Sums of squares for a spin-½ chain with XYY, YYX, YZY and YY terms

Each site n ∈ ℤ has a spin ½, with Pauli matrices Xₙ, Yₙ, Zₙ, and

H = Σₙ [−XₙYₙ₊₁Yₙ₊₂ − YₙYₙ₊₁Xₙ₊₂ + 0.25 YₙZₙ₊₁Yₙ₊₂ + 0.5 YₙYₙ₊₁].

Bound the ground-state energy per site, e, by writing H as a constant plus squares.

Bounds are rounded outwards (lower ones down, upper ones up). Gaps come from the printed numbers.

Term by term, e ≥ −2.75. Anticommuting terms do better, with a term shared among its translates where that helps: (−0.5Y₁Y₂X₃ − 0.5Y₂Y₃X₄ + 0.25Y₃Z₄Y₅ + 0.5Y₃Y₄)² = 0.8125 and (−(1/3)X₁Y₂Y₃ − (1/3)X₂Y₃Y₄ − (1/3)X₃Y₄Y₅)² = 1/3, so e ≥ −√0.8125 − √(1/3) ≥ −1.479.

A square A†A has a nonnegative mean, and a Pauli string's lies in [−1, 1]. Write ≃ for equality once summed over translates.
A = 9 + X₃ + 3Y₃Y₄ − 4Y₁Y₂X₃ − 5Y₂Y₃X₄ + Y₂Z₃Y₄ − 3Y₃Y₄X₅ + Y₃Z₄Y₅ has A†A = 143 + 18X₃ − 18X₅ − 8Y₁Y₂ + 10X₃Z₄ + 54Y₃Y₄ + 6X₄Z₅ − 72Y₁Y₂X₃ − 90Y₂Y₃X₄ + 18Y₂Z₃Y₄ − 54Y₃Y₄X₅ + 18Y₃Z₄Y₅ + 2Y₂X₃X₄Y₅ ≃ 143 + 16X₁Z₂ + 46Y₁Y₂ − 216Y₁Y₂X₃ + 36Y₁Z₂Y₃ + 2Y₁X₂X₃Y₄.
B = 10 + X₃ − X₂Z₃ + 4Y₂Y₃ − 3X₁Y₂Y₃ − 5X₂Y₃Y₄ + Y₂Z₃Y₄ − 5X₃Y₄Y₅ has B†B = 178 − 24X₁ + 20X₃ − 20X₂Z₃ + 80Y₂Y₃ + 2Z₂X₃ − 10Y₄Y₅ − 60X₁Y₂Y₃ + 6X₁Z₂X₃ − 100X₂Y₃Y₄ + 20Y₂Z₃Y₄ − 100X₃Y₄Y₅ ≃ 178 − 4X₁ − 20X₁Z₂ + 70Y₁Y₂ + 2Z₁X₂ − 260X₁Y₂Y₃ + 6X₁Z₂X₃ + 20Y₁Z₂Y₃.
The summand of H is then ≃ 0.0046 A†A + 0.00385 B†B − 1.3431 + 0.0154 X₁ + 0.0034 X₁Z₂ + 0.0189 Y₁Y₂ − 0.0077 Z₁X₂ + 0.001 X₁Y₂Y₃ − 0.0231 X₁Z₂X₃ − 0.0064 Y₁Y₂X₃ + 0.0074 Y₁Z₂Y₃ − 0.0092 Y₁X₂X₃Y₄, so e ≥ −1.4356, after subtracting the sizes of the leftover strings.

Matrix-product states of bond dimension χ give e ≤ −1.178 (χ = 2), −1.231 (χ = 4), −1.257 (χ = 8) and −1.258 (χ = 16 to 32). From its unrounded means, the best has ⟨A†A⟩ = 11.8 and ⟨B†B⟩ = 13. With their weights these contribute 0.054 + 0.050 = 0.104 to its excess of about 0.178 over −1.4356, and the leftover strings the rest. The best product state found has −1.131, which puts the correlation energy at about 0.127. Gaps to −1.258 below are fractions of that.

A semidefinite program finds the best squares built from all strings, of limited length, in a window of sites, with leftover terms of H bounded by their size:

most factors | most sites spanned | window | strings | e ≥ | gap | time
1 | 1 | 4 | 13 | −2.75 | 12× | 0.02 s
1 | 1 | 12 | 37 | −2.75 | 12× | 0.03 s
2 | 2 | 4 | 40 | −1.54001 | 222% | 0.04 s
2 | 2 | 10 | 112 | −1.526 | 211% | 0.5 s
2 | 3 | 6 | 100 | −1.377 | 94% | 0.3 s
3 | 3 | 4 | 112 | −1.511 | 199% | 0.2 s
3 | 3 | 6 | 208 | −1.301 | 34% | 3 s
2 | 3 | 10 | 184 | −1.365 | 84% | 2 s

So −1.301 ≤ e ≤ −1.258. The lower bound comes from the row (3, 3, 6), by a separate certificate that is not printed. The row (2, 3, 6) falls from −1.377 to −1.488 when the squares may not use Yₙ anywhere, −1.423 without YₙXₙ₊₁, −1.423 without XₙYₙ₊₁, −1.411 without XₙYₙ₊₂, −1.411 without YₙXₙ₊₂, −1.411 without ZₙXₙ₊₁, −1.411 without XₙZₙ₊₁ and −1.392 without YₙYₙ₊₁. Other strings, which it uses no more than these, were not tested.

uncertified mean | best row's optimum | trial state
XₙYₙ₊₁Yₙ₊₂ | 0.517 | 0.465
YₙYₙ₊₁Xₙ₊₂ | 0.517 | 0.465
YₙZₙ₊₁Yₙ₊₂ | −0.116 | −0.082
YₙYₙ₊₁ | −0.474 | −0.616
Xₙ | −0.340 | −0.429
XₙZₙ₊₁ | 0.072 | 0.048
ZₙXₙ₊₁ | 0.072 | 0.048
XₙZₙ₊₁Xₙ₊₂ | 0.037 | −0.007
YₙXₙ₊₁Xₙ₊₂Yₙ₊₃ | −0.011 | −0.117